Sturmian bounds for LiH₆⁸⁺ as a piece of the body-centred cubic lattice

Nuclei 1–7, of charges 3, 1, 1, 1, 1, 1, 1, are fixed at (0,0,1), (0,2,1), (1,1,0), (1,1,2), (1,3,0), (2,0,1) and (3,1,2), in units of 0.6/√3. An electron in ℝ³, at distances r₁, …, r₇ from them, has H = −½Δ − 3/r₁ − 1/r₂ − … − 1/r₇ in atomic units. We enclose its ground energy E.

Bounds are rounded outwards (lower ones down, upper ones up), and the ratios Mv/v up for E's lower bound and down for its upper one. Gaps and percentages of −E come from the printed bounds.

The point group C₂ makes the sites within {2,6}, {3,4} and {5,7} equivalent. The table gives the distances Rᵢⱼ, the potential of the other charges Zⱼ, and ⟨H⟩ (rounded up) in each nucleus's own 1s orbital. Distances, overlaps and matrices are shown rounded, but used unrounded.
site | to 1 | to 2 | to 3 | to 4 | to 5 | to 6 | to 7 | Σ Zⱼ/Rᵢⱼ | 1s energy
1 | 0 | 0.693 | 0.6 | 0.6 | 1.15 | 0.693 | 1.15 | 7.96 | −12.0
2 | 0.693 | 0 | 0.6 | 0.6 | 0.6 | 0.980 | 1.15 | 11.2 | −7.00
3 | 0.6 | 0.6 | 0 | 0.693 | 0.693 | 0.6 | 0.980 | 12.2 | −7.21
5 | 1.15 | 0.6 | 0.693 | 0.980 | 0 | 1.15 | 1.2 | 8.45 | −6.32
Site 1 gives E ≤ −12.0, and merging all 9 units of charge gives E ≥ −40.5.

In the inner product of −½Δ + k²/2, k/rᵢ = Σₙ Pᵢₙ/n, where Pᵢₙ projects on the n² Sturmians of shell n about site i (hydrogen orbitals, all with exponent k). So H ≥ −k²/2 exactly when K = Σ ZᵢPᵢₙ/n is at most k (Birman–Schwinger). Past shell N, replacing 1/n by 1/(N+1) raises K and gives a lower bound on E, while replacing it by 0 gives an upper bound. As Σₙ Pᵢₙ = 1, either leaves a finite matrix.

For N = 1, K ≤ 4.5 + ½Σ ZᵢPᵢ₁, and that sum's nonzero eigenvalues are those of Mᵢⱼ = S(Rᵢⱼ)Zⱼ, with the overlap S(R) = (1+kR)e^(−kR). For a positive v, the top one lies between the least and greatest (Mv)ᵢ/vᵢ (Collatz–Wielandt). At k = 6.1, S(0.6) = 0.120, S(0.693) = 0.076, S(0.980) = 0.018, S(1.15) = 0.0072 and S(1.2) = 0.0055. Here are M, with its columns summed over equivalent sites, and a v:
M | 1 | 2,6 | 3,4 | 5,7 | v | Mv/v
1 | 3 | 0.153 | 0.240 | 0.014 | 3 | 3.136
2 | 0.229 | 1.018 | 0.240 | 0.127 | 1 | 2.072
3 | 0.360 | 0.240 | 1.076 | 0.094 | 1 | 2.490
5 | 0.022 | 0.127 | 0.094 | 1.006 | 1 | 1.292
So K ≤ 4.5 + 3.136/2 ≤ 6.1, and E ≥ −18.605.
For the upper bound, K ≥ Σ ZᵢPᵢ₁. At k = 3.7, S(0.6) = 0.350, S(0.693) = 0.275, S(0.980) = 0.123, S(1.15) = 0.075 and S(1.2) = 0.064. Here are M, with its columns summed over equivalent sites, and a v:
M | 1 | 2,6 | 3,4 | 5,7 | v | Mv/v
1 | 3 | 0.549 | 0.699 | 0.150 | 10 | 3.724
2 | 0.824 | 1.123 | 0.699 | 0.425 | 5 | 3.779
3 | 1.049 | 0.699 | 1.275 | 0.398 | 6 | 3.738
5 | 0.224 | 0.425 | 0.398 | 1.064 | 2 | 4.441
So K reaches 3.724 ≥ 3.7, and E ≤ −6.845.

More shells, with k tuned, give these bounds in interval arithmetic. Only functions invariant under C₂ are needed, as the ground state is positive.
N | functions | tail 9/(N+1) | lower | upper | gap/(−E) | time
1 | 4 | 9/2 | −18.3 | −6.9 | 88% | 80 ms
2 | 18 | 3 | −14.1 | −10.3 | 29% | 50 ms
3 | 50 | 9/4 | −13.4 | −12.1 | 10% | 70 ms
4 | 106 | 9/5 | −13.14 | −12.67 | 3.6% | 90 ms
6 | 320 | 9/7 | −13.04 | −12.90 | 1.1% | 0.4 s
8 | 716 | 1 | −13.014 | −12.949 | 0.50% | 1.4 s
11 | 1774 | 3/4 | −13.001 | −12.971 | 0.23% | 8.9 s
From N = 6 to 11 the gap falls like N^−2.5. The upper bound passes site 1's −12.0 by N = 3. An uncertified Ritz calculation in 346 Gaussians gives −12.989.

A cut only misprices the weight beyond it. Here, uncertified, are the N = 11 trial state's weights ⟨Pᵢₙ⟩ in percent, the Gaussians' ⟨1/rᵢ⟩ = −∂E/∂Zᵢ, and the same derivative of the N = 2 lower bound.
site | n=1 | 2 | 3 | 4 | 5 | n>5 | ⟨1/rᵢ⟩ | at N=2
1 | 64.0 | 28.4 | 7.0 | 0.3 | 0.1 | 0.2 | 2.85 | 3.96
2 | 14.5 | 39.8 | 33.2 | 6.4 | 2.4 | 3.7 | 1.68 | 1.83
3 | 23.7 | 46.8 | 22.4 | 2.5 | 1.7 | 2.9 | 1.96 | 2.05
5 | 2.0 | 12.4 | 31.4 | 30.8 | 11.2 | 12.2 | 1.05 | 1.48
So ⟨−½Δ⟩ ≈ −12.99 + 3×2.85 + 2×1.68 + 2×1.96 + 2×1.05 ≈ 4.9. Cutting only some sites from 8 shells to 2 drops the lower bound from −13.02 to −13.57 for {5,7} (4.2% of −E), −13.17 for {2,6} (1.2%), −13.12 for {3,4} (0.77%) and −13.03 for {1} (0.077%).

Multiplying every length by t, at N = 8, with the nuclear repulsion U ≥ 43.84/t:
t | E | gap/(−E) | E + U at least
0.25 | [−27.006, −26.992] | 0.052% | 148
0.5 | [−19.517, −19.492] | 0.13% | 68.1
0.75 | [−15.497, −15.456] | 0.27% | 42.9
1 | [−13.014, −12.949] | 0.50% | 30.8
1.25 | [−11.36, −11.25] | 0.98% | 23.7
1.5 | [−10.20, −10.03] | 1.7% | 19.0
2 | [−8.75, −8.43] | 3.8% | 13.1
E rises with t (Lieb–Simon), so each row's lower bound holds out to the next, starting from −40.5 at t = 0. That keeps E + U above Li²⁺'s −4.5 for all t ≤ 2.